Contact forces on a line: energy bounds for AAAAABB with masses 2 : 3

Particles on a continuous line, at zero total momentum, have H = Σpᵢ²/2mᵢ − Σgᵢⱼ δ(xᵢ − xⱼ), with ħ = 1, masses m_A = 2 and m_B = 3, and couplings g_AA = 1, g_AB = 2 and g_BB = 3. Like particles are bosons. Bound the bottom E of the spectrum of AAAAABB, and test its stability.

Bounds given as decimals are rounded outwards (lower ones down, upper ones up), and decimal values of ε down. Percentages come from the printed numbers.

Pairs. If the kinetic energy is shared out as Σaᵢⱼpᵢⱼ², with pᵢⱼ conjugate to xᵢ − xⱼ, each attractive pair contributes at least −g²/4a. With μ the reduced mass, the naive a = 1/(12μ) drops the pairs' overall motion, and Hall and Post's a = (mᵢ + mⱼ)/(2μΣm) does not. Their optimized version also mixes spectators' momenta into each pᵢⱼ (particles are numbered alphabetically). Percentages are gaps to the best upper bound, relative to its size.
The attractive pairs AA, AB and BB get a = (1/12, 5/72, 1/18) and E ≥ 10 × (−3) + 10 × (−72/5) − 81/2 = −429/2 (156%), or a = (1/8, 25/192, 1/8) and E ≥ 10 × (−2) + 10 × (−192/25) − 18 = −574/5 (37%). With p₁₂ = (p₁ − p₂)/2, p₁₆ = (p₁ − p₆)/2 − (2/11)(p₂ + p₃ + p₄ + p₅ + p₇) and p₆₇ = (p₆ − p₇)/2, the shares can be a = (0.086390, 0.15274, 0.17869), rounded down, and E ≥ −107.01 (28%).

Orderings. Cut space into the orderings of the particles, and split each contact's g into shares y and y′ for the two orderings that meet there. In one ordering, give the particles numbers u that step up by y from left to right. Completing the squares |∂ᵢΨ + 2mᵢuᵢΨ|², with Σmu shifted to 0, absorbs those shares and leaves the energy ε = −2[Σmu² − (Σmu)²/Σm], so E ≥ min ε. One choice is y = g/2. Another is Barta's, 2mᵢuᵢ = −∂ᵢ ln ψ for ψ = exp(−Σκᵢⱼ|xᵢ − xⱼ|) with κ = μg, and then ε is ψ's local energy. Mirror images are counted together.
Here κ = 1 (AA), 12/5 (AB) and 9/2 (BB).
ordering | ε for y = g/2 | 2mu from ψ | its ε
AAAAABB | −2351/32 | −44/5, −34/5, −24/5, −14/5, −4/5, 15/2, 33/2 | −1871/20
AAAABAB | −155/2 | −44/5, −34/5, −24/5, −14/5, 27/10, 4, 33/2 | −89.23
AAAABBA | −2879/32 | −44/5, −34/5, −24/5, −14/5, 27/10, 117/10, 44/5 | −82.03
AAABAAB | −2495/32 | −44/5, −34/5, −24/5, −21/10, 2, 4, 33/2 | −87.79
AAABABA | −719/8 | −44/5, −34/5, −24/5, −21/10, 2, 117/10, 44/5 | −80.59
AAABBAA | −3143/32 | −44/5, −34/5, −24/5, −21/10, 69/10, 34/5, 44/5 | −76.27
AABAAAB | −599/8 | −44/5, −34/5, −69/10, 0, 2, 4, 33/2 | −89.23
AABAABA | −2759/32 | −44/5, −34/5, −69/10, 0, 2, 117/10, 44/5 | −82.03
AABABAA | −94 | −44/5, −34/5, −69/10, 0, 69/10, 34/5, 44/5 | −77.71
ABAAAAB | −2183/32 | −44/5, −117/10, −2, 0, 2, 4, 33/2 | −1871/20
ABAAABA | −79 | −44/5, −117/10, −2, 0, 2, 117/10, 44/5 | −1727/20
BAAAAAB | −58 | −33/2, −4, −2, 0, 2, 4, 33/2 | −403/4
Halving is limited by AAABBAA, where u = (0, 1/2, 1, 2, 7/2, 9/2, 5) and E ≥ −2[567/4 − (77/2)²/16] = −3143/32 (17%). Barta's choice is limited by BAAAAAB, and gives E ≥ −403/4 (20%).

Best shares. Maximizing min ε, with y + y′ ≥ g at each contact, is a convex problem, whose solution is rounded here. The last column compares its multipliers with the orderings' probabilities in the best one-term trial state, each rounded so that they add up to 1.
ordering | y | ε | probability
AAAAABB | 0.5, 0.5, 0.5, 0.5, 1.241, 1.5 | −83.85 | 0.069 / 0.064
AAAABAB | 0.5, 0.5, 0.5, 1.052, 0.759, 1.457 | −83.85 | 0.076 / 0.073
AAAABBA | 0.5, 0.5, 0.5, 1.072, 1.5, 0.543 | −83.83 | 0.124 / 0.129
AAABAAB | 0.5, 0.5, 0.871, 0.948, 0.5, 1.462 | −83.84 | 0.077 / 0.073
AAABABA | 0.5, 0.5, 0.886, 0.928, 1.279, 0.538 | −83.88 | 0.124 / 0.128
AAABBAA | 0.5, 0.5, 0.898, 1.5, 0.721, 0.5 | −83.81 | 0.153 / 0.161
AABAAAB | 0.5, 0.694, 1.129, 0.5, 0.5, 1.466 | −83.81 | 0.071 / 0.067
AABAABA | 0.5, 0.705, 1.114, 0.5, 1.286, 0.534 | −83.82 | 0.114 / 0.117
AABABAA | 0.5, 0.714, 1.102, 1.102, 0.714, 0.5 | −83.87 | 0.071 / 0.073
ABAAAAB | 0.52, 1.306, 0.5, 0.5, 0.5, 1.472 | −83.83 | 0.057 / 0.053
ABAAABA | 0.528, 1.295, 0.5, 0.5, 1.295, 0.528 | −83.84 | 0.046 / 0.047
BAAAAAB | 1.48, 0.5, 0.5, 0.5, 0.5, 1.48 | −83.81 | 0.018 / 0.015
So E ≥ −83.88, and with six decimals in y, E ≥ −83.84 (0.14%, 0.1 s).

Upper bounds. The state exp(−Σ c × gap between neighbours) is continuous if each rate c depends only on the two groups that the gap separates, and an ordering then has weight Π1/c, as does its mirror image.
Barta's ψ has c = 44/5 (A|AAAABB), 33/2 (B|AAAAAB), 78/5 (AA|AAABB), 41/2 (AB|AAAAB), 24 (BB|AAAAA), 102/5 (AAA|AABB), 45/2 (AAB|AAAB) and 116/5 (ABB|AAAA), and the weighted mean of its unrounded ε gives E ≤ −83.52. Rates (9.1, 16, 16, 20, 23, 21, 23, 23) give −83.53, and a sum of six such terms gives −83.72 (12 s).

Result. The same method bounds the fragments, whose energies are the break-up thresholds. For the whole cluster, −83.84 ≤ E ≤ −83.72. The thresholds obey E(AAAABB) ≥ −60.07, E(AAABB) + E(AA) ≥ −41.48, E(AAAAAB) ≥ −35.40 and E(AABB) + E(AAA) ≥ −28.06, and the rest are no lower than the last, so AAAAABB is stable by at least 23.